A one-dimensional cluster ABCD with contact forces

The real line holds one particle A of mass 2, one particle B of mass 4, one particle C of mass 2 and one particle D of mass 1. H = Σpᵢ²/2mᵢ + Σgᵢⱼδ(xᵢ − xⱼ) over six pairs (ħ = 1), where g(AB) = −3, g(AC) = 1, g(AD) = −1, g(BC) = −2, g(BD) = −2 and g(CD) = −1. Is ABCD stable, and where is the bottom E of its spectrum?

Decimal bounds, including those on the margin of stability, are rounded outwards (lower ones down, upper ones up). Percentages come from the printed bounds.

A pair of reduced mass μ has the cusp exp(−κ|x|), with κ = −μg: κ(AB) = 3 × 4/3 = 4, κ(AC) = −1 × 1 = −1, κ(AD) = 1 × 2/3 = 2/3, κ(BC) = 2 × 4/3 = 8/3, κ(BD) = 2 × 4/5 = 8/5 and κ(CD) = 1 × 2/3 = 2/3. So AB is bound at −½ × 4 × 3 = −6, AD is bound at −½ × 2/3 × 1 = −1/3, BC is bound at −½ × 8/3 × 2 = −8/3, BD is bound at −½ × 8/5 × 2 = −8/5 and CD is bound at −½ × 2/3 × 1 = −1/3.

Hall–Post: the internal kinetic energy is the sum of the pairs' relative ones with weights (mᵢ + mⱼ)/9, and each weight divides that pair's energy. Dropping the AC repulsion leaves E ≥ −6/(2/3) − (1/3)/(1/3) − (8/3)/(2/3) − (8/5)/(5/9) − (1/3)/(1/3) = −447/25 = −17.8800.

Barta: E is at least the least Hψ/ψ of any positive ψ. The product ψ of the six cusps cancels every δ, and decays in each gap at the rate a = Σκ of the pairs spanning it. With vᵢ = −∂ᵢ ln ψ/mᵢ, the twelve orderings up to reflection have
ordering | a | v | Hψ/ψ = −Σ½mv² | probability
ABCD | 11/3, 59/15, 44/15 | −11/6, −1/15, 1/2, 44/15 | −713/90 | 0.1302
ABDC | 11/3, 59/15, 7/3 | −11/6, −1/15, 8/5, 7/6 | −541/90 | 0.1637
ACBD | 11/3, 8, 44/15 | −11/6, −13/6, 19/15, 44/15 | −467/30 | 0.0640
ACDB | 11/3, 8, 124/15 | −11/6, −13/6, −4/15, 31/15 | −499/30 | 0.0227
ADBC | 11/3, 79/15, 7/3 | −11/6, −8/5, 11/15, 7/6 | −637/90 | 0.1223
ADCB | 11/3, 79/15, 124/15 | −11/6, −8/5, −3/2, 31/15 | −463/30 | 0.0345
BACD | 124/15, 59/15, 44/15 | −31/15, 13/6, 1/2, 44/15 | −1601/90 | 0.0578
BADC | 124/15, 59/15, 7/3 | −31/15, 13/6, 8/5, 7/6 | −1429/90 | 0.0726
BCAD | 124/15, 79/15, 44/15 | −31/15, 3/2, 7/6, 44/15 | −1481/90 | 0.0431
BDAC | 124/15, 8, 7/3 | −31/15, 4/15, 17/6, 7/6 | −539/30 | 0.0357
CABD | 7/3, 8, 44/15 | −7/6, −17/6, 19/15, 44/15 | −169/10 | 0.1006
CBAD | 7/3, 79/15, 44/15 | −7/6, −11/15, 7/6, 44/15 | −81/10 | 0.1528
The least value, in BDAC, proves E ≥ −539/30 ≥ −17.9667. The probabilities go as 1/Πa, and averaging with their unrounded values gives E ≤ −11.2570.

The v need not be a gradient. Squaring ∂ᵢ + mᵢvᵢ proves E ≥ −max Σ½mv² whenever the separation speeds of two neighbours, before and after their exchange, add up to at least −2g: 6 for AB, −2 for AC, 2 for AD, 4 for BC, 4 for BD and 2 for CD. The optimum rounds to this, with v reversed and negated in mirror images.
ordering | v | Σ½mv²
ABCD | −2.53, 0, 1, 3.02 | 11.9611
ABDC | −2.72, 0.06, 1.76, 1.74 | 11.982
ACBD | −1.45, −1.98, 1.02, 2.81 | 12.05175
ACDB | −1.37, −1.93, −0.44, 1.77 | 11.9644
ADBC | −2.47, −1.61, 0.69, 1.91 | 11.99725
ADCB | −1.87, −1.49, −0.98, 1.8 | 12.04735
BACD | −1.67, 1.8, 0.31, 2.49 | 12.01395
BADC | −1.83, 1.39, 1.62, 1.44 | 12.0157
BCAD | −1.76, 1.39, 0.88, 2.5 | 12.0267
BDAC | −1.71, 0.53, 2.3, 0.86 | 12.01825
CABD | −0.9, −2.37, 0.96, 2.72 | 11.9693
CBAD | −1.68, −0.83, 1.84, 2.98 | 12.026
In CABD, for instance, CA has −1.47 − 0.53 = −2 with ACBD, AB has 3.33 + 2.67 = 6 with CBAD and BD has 1.76 + 2.24 = 4 with CADB. Hence E ≥ −12.05175.

For an upper bound, let the rate in a gap depend freely on the two groups that it separates: a = 4.4 for A–BCD, 7.7 for B–ACD, 2.8 for C–ABD, 2.9 for D–ABC, 4.4 for AB–CD, 7.5 for AC–BD and 5.9 for AD–BC.
ordering | probability, rounded to sum to 1 | v | Σ½mv² | contacts Σga
ABCD | 0.1261 | −2.2, 0, 0.75, 2.9 | 9.608 | −13.2 − 8.8 − 2.9 = −24.9
ABDC | 0.1307 | −2.2, 0, 1.6, 1.4 | 8.080 | −13.2 − 8.8 − 2.8 = −24.8
ACBD | 0.0740 | −2.2, −1.55, 1.15, 2.9 | 14.09 | 4.4 − 15 − 5.8 = −16.4
ACDB | 0.0279 | −2.2, −1.55, −0.2, 1.925 | 14.67 | 4.4 − 7.5 − 15.4 = −18.5
ADBC | 0.0974 | −2.2, −1.5, 0.775, 1.4 | 9.126 | −4.4 − 11.8 − 5.6 = −21.8
ADCB | 0.0354 | −2.2, −1.5, −0.9, 1.925 | 14.19 | −4.4 − 5.9 − 15.4 = −25.7
BACD | 0.0721 | −1.925, 1.65, 0.75, 2.9 | 14.90 | −23.1 + 4.4 − 2.9 = −21.6
BADC | 0.0747 | −1.925, 1.65, 1.6, 1.4 | 13.37 | −23.1 − 4.4 − 2.8 = −30.3
BCAD | 0.0538 | −1.925, 0.9, 1.5, 2.9 | 14.68 | −15.4 + 5.9 − 2.9 = −12.4
BDAC | 0.0438 | −1.925, 0.2, 2.35, 1.4 | 14.91 | −15.4 − 7.5 + 2.8 = −20.1
CABD | 0.1163 | −1.4, −2.35, 1.15, 2.9 | 14.33 | 2.8 − 22.5 − 5.8 = −25.5
CBAD | 0.1478 | −1.4, −0.775, 1.5, 2.9 | 9.616 | −5.6 − 17.7 − 2.9 = −26.2
The unrounded entries give E ≤ −11.6358, and sums of 3, 8 and 24 such functions give −11.6867, −11.7573 and −11.7700 (1.2 s).

Against E ≤ −11.7700, relative gaps are 52% for Hall–Post, 53% for Barta and 2.0% for the unrounded v, whose bound is −12.0030 (30 ms). Dropping the AC repulsion lowers that to −13.553. Uncertified, the optimum's multipliers (and the trial state) give probability 0.133 (0.144) to CBAD, 0.115 (0.124) to ABCD and 0.134 (0.123) to CABD, the trial state's three likeliest orderings, while ⟨δ⟩ is 4.02 (4.00) for AB, 1.21 (1.44) for AC, 1.78 (1.81) for AD, 2.66 (2.57) for BC, 2.25 (2.23) for BD and 1.57 (1.56) for CD.

The same bound on the fragments gives thresholds of at least −9.1299 for C + ABD, at least −7.6092 for D + ABC, −19/3 for AB + CD, at least −5.6105 for A + BCD, −3 for AD + BC, −8/5 for AC + BD and at least −0.6724 for B + ACD. So ABCD is stable, by at least 2.6401, or about 22% of |E|.